Ground-state bootstrap of two coupled Kerr oscillators

Bosonic modes a and b have, with no cut-off on the number of quanta,
  H = a†²a² + a†a + b†²b² − b†b + 0.25(a†b† + ab).
Bound its lowest eigenvalue E₀ on both sides.

Bounds, including derived ones, are rounded outwards (lower ones down, upper ones up). Widths, growth factors and percentages come from the printed numbers, and keep two significant digits.

H conserves a†a − b†b. Means are taken in a ground state, averaged over all phase rotations that fix H and complex conjugation, so they are real. The equations of motion are
  [a, H] = 2a†a² + a + 0.25b†
  [b, H] = 2b†b² + 0.25a† − b
Stationarity, ⟨[O, H]⟩ = 0, gives
  O = ab: 2⟨a†a²b⟩ + 2⟨b†ab²⟩ + 0.25⟨a†a⟩ + 0.25⟨b†b⟩ + 0.25 = 0
No operator lowers the ground energy, so ⟨O†[H, O]⟩ ≥ 0:
  O = a: −2⟨a†²a²⟩ − ⟨a†a⟩ − 0.25⟨ab⟩ ≥ 0
  O = a†: 2⟨a†²a²⟩ + 5⟨a†a⟩ + 0.25⟨ab⟩ + 1 ≥ 0
  O = b: −2⟨b†²b²⟩ − 0.25⟨ab⟩ + ⟨b†b⟩ ≥ 0
  O = b†: 2⟨b†²b²⟩ + 0.25⟨ab⟩ + 3⟨b†b⟩ − 1 ≥ 0
  O = a†a: −0.25⟨ab⟩ ≥ 0
  O = a†b: 2⟨a†²b†a²b⟩ − 2⟨a†b†²ab²⟩ − 0.25⟨a†a²b⟩ + 6⟨a†b†ab⟩ + 0.25⟨b†ab²⟩ − 2⟨b†²b²⟩ − 0.5⟨ab⟩ + 2⟨b†b⟩ ≥ 0

For a short certificate, H equals −1.08 + 0.62(a†²)(a²) + v†Gv, where the positive pivots of G's Gaussian elimination show that it is a sum of squares:
  v = (ab, b†b, a†a, a†b†, 1), G = [0.61, −0.082, −0.008, 0, 0.24; −0.082, 1, −0.311, 0.082, −1.006; −0.008, −0.311, 0.38, 0.008, 0.304; 0, 0.082, 0.008, 0.012, −0.08; 0.24, −1.006, 0.304, −0.08, 1.068], pivots ≈ 0.61, 0.99, 0.28, 0.0011, 0.014
    v†Gv = 0.38a†²a² + b†²b² + a†a + 0.25(a†b† + ab) − b†b + 1.08
So E₀ ≥ −1.08. With squares only, the optimum has ⟨(b†b − 1)(b†b − 2)⟩ = −9.7×10⁻⁴, which no whole number of quanta allows. Imposing the sign of such products, near the mean numbers that diagonalization gives for the Kerr modes and their total, closes 47% of its distance from the best upper bound found below.

By themselves, squares O†O with O above degree 2 add nothing, since their leading terms can't cancel. They count in the rows that impose both ⟨O†O⟩ ≥ 0 and ⟨O†[H, O]⟩ ≥ 0, which do not use the products. The table has the least and greatest ⟨H⟩ that the constraints allow, for all O up to a degree, from exactly checked semidefinite duals. The width between them is relative to 0.781, the best upper bound's gain over the best coherent state, whose energy is about −0.281.

constraints | free moments | lower | upper | width | seconds
squares only | 9 | −1.062266 | none | — | 0.05
squares and such products | 9 | −1.062153 | none | — | 0.09
both, degree 2 | 14 | −1.062266 | −0.192 | 1.1 | 0.1
both, degree 3 | 23 | −1.0620286 | −0.818 | 0.31 | 0.3
both, degree 4 | 34 | −1.062026407 | −1.062026406 | 1.3×10⁻⁹ | 0.8

A trial state with 30 oscillator states a mode gives E₀ ≤ −1.062026406. With constraints left out at degree 3, each bound's distance from the opposite end of the best interval, [−1.062026407, −1.062026406], grows by the factor in brackets:

restriction | lower | upper
O above degree 2 only annihilates | −1.06223 (×93) | −0.331 (×3.0)
O above degree 2 has at most one creation operator | −1.06223 (×93) | −0.634 (×1.8)
no O above degree 2 mixes modes | −1.06227 (×110) | −0.745 (×1.3)
⟨O†[H, O]⟩ ≥ 0 only to degree 2, stationarity kept | −1.06223 (×93) | −0.635 (×1.7)
⟨O†O⟩ only to degree 2 | −1.0620361 (×4.4) | −0.814 (×1.0)

With ⟨H⟩ at most the trial state's energy, the constraints bound other means, beside uncertified values.

mean of | certified at degree 3 | an optimum with squares only
a†a | [0.03020, 0.03021] | 0.031
b†b | [1.03013, 1.03021] | 1.03
a†²a² | [0.0003501, 0.0003509] | 0.00026
a†b† + ab | [−0.49256, −0.49253] | −0.50
a†b†ab | [0.06075, 0.06077] | 0.062

The best coherent state, rounded to a = −0.2 and b = 0.7, gives E₀ ≤ −0.278. On the Fock states |0, 1⟩, |1, 2⟩, |2, 3⟩,
  H = [−1, 0.25√2, 0; 0.25√2, 1, 0.25√6; 0, 0.25√6, 7],
and the vector (1, −0.18, 0.01) gives E₀ ≤ −1.06187. The ratio ⟨a†²a²⟩/⟨a†a⟩² is in [0.3836, 0.3848], so the number distribution is narrower than Poisson's. The covariance of a†a and b†b is positive, in [0.02962, 0.02967].